Anticommutation bounds for the Γ model on a ring of 14

With Pauli matrices X, Y, Z on 14 sites, H is the sum of
−YᵢZⱼ − ZᵢYⱼ on i–j = 7–8, 9–10, 11–12, 13–14
−XᵢZⱼ − ZᵢXⱼ on i–j = 1–2, 3–4, 5–6, 10–11, 12–13
−XᵢYⱼ − YᵢXⱼ on i–j = 1–14, 2–3, 4–5, 6–7, 8–9
Bound its lowest eigenvalue E₀.

Bounds, including those on the stars' eigenvalues, are rounded outwards (lower ones down, upper ones up). Percentages come from the printed bounds.

The 28 terms alone give E₀ ≥ −28×1 = −28. If strings P anticommute in pairs, (Σ cP)² = Σ c². Split H into such groups, and add up their minima:
  −Y₇Z₈ − Y₈X₉ ≥ −√2
  −Z₇Y₈ − X₆Y₇ ≥ −√2
  −Y₉Z₁₀ − X₁₀Z₁₁ ≥ −√2
  −Z₉Y₁₀ − X₈Y₉ ≥ −√2
  −Y₁₁Z₁₂ − Z₁₀X₁₁ ≥ −√2
  −Z₁₁Y₁₂ − X₁₂Z₁₃ ≥ −√2
  −Y₁₃Z₁₄ − Y₁X₁₄ ≥ −√2
  −Z₁₃Y₁₄ − Z₁₂X₁₃ ≥ −√2
  −X₁Z₂ − Y₂X₃ ≥ −√2
  −Z₁X₂ − X₁Y₁₄ ≥ −√2
  −X₃Z₄ − Y₄X₅ ≥ −√2
  −Z₃X₄ − X₂Y₃ ≥ −√2
  −X₅Z₆ − Y₆X₇ ≥ −√2
  −Z₅X₆ − X₄Y₅ ≥ −√2
So E₀ ≥ −14×√2 ≥ −19.799.

Or split H into stars, each with half of each of one site's bonds. Their lowest eigenvalues are at least −1.367 for {1…14}, so E₀ ≥ −19.138.

From above, take a stabilizer state with Y₇Z₈ = Z₇Y₈ = Y₉Z₁₀ = Z₉Y₁₀ = Y₁₁Z₁₂ = Z₁₁Y₁₂ = Y₁₃Z₁₄ = Z₁₃Y₁₄ = X₁Z₂ = Z₁X₂ = X₃Z₄ = Z₃X₄ = X₅Z₆ = Z₅X₆ = +1. The other 14 terms average 0, as each anticommutes with one of these (X₁₀Z₁₁ with Y₉Z₁₀, Z₁₀X₁₁ with Z₉Y₁₀, X₁₂Z₁₃ with Y₁₁Z₁₂, Z₁₂X₁₃ with Z₁₁Y₁₂, X₁Y₁₄ with Y₁₃Z₁₄, Y₁X₁₄ with Y₁₃Z₁₄, X₂Y₃ with X₁Z₂, Y₂X₃ with X₁Z₂, …). So E₀ ≤ −14×1 = −14.

A Lanczos vector on 16,384 states certifies E₀ ≤ −16.96719. Relative to that upper bound, the groups are 17% off, the stars 13% and the stabilizer state 17%. A moment bound minimizes ⟨H⟩ requiring only ⟨O†O⟩ ≥ 0, for O in the span of 1 and:
  the 42 single Paulis (273 moments after symmetry): no gain over −28
  the 28 terms, knowing only which anticommute (Lovász): E₀ ≥ −19.799, 17% off
  the terms, with their true products (364 moments): E₀ ≥ −19.799, 17% off
  + all strings on a site or bond (1890 moments, 2 s): E₀ ≥ −17.394, 2.5% off
  + products of touching terms (3010 moments, 6 s): E₀ ≥ −17.242, 1.6% off

Uncertified means of each type of term:
term | Lovász | last relaxation | a ground state
YZ | 0.707 | 0.617 | 0.606
ZY | 0.707 | 0.618 | 0.609
XZ | 0.707 | 0.614 | 0.607
ZX | 0.707 | 0.613 | 0.602
XY | 0.707 | 0.655 | 0.642
YX | 0.707 | 0.577 | 0.571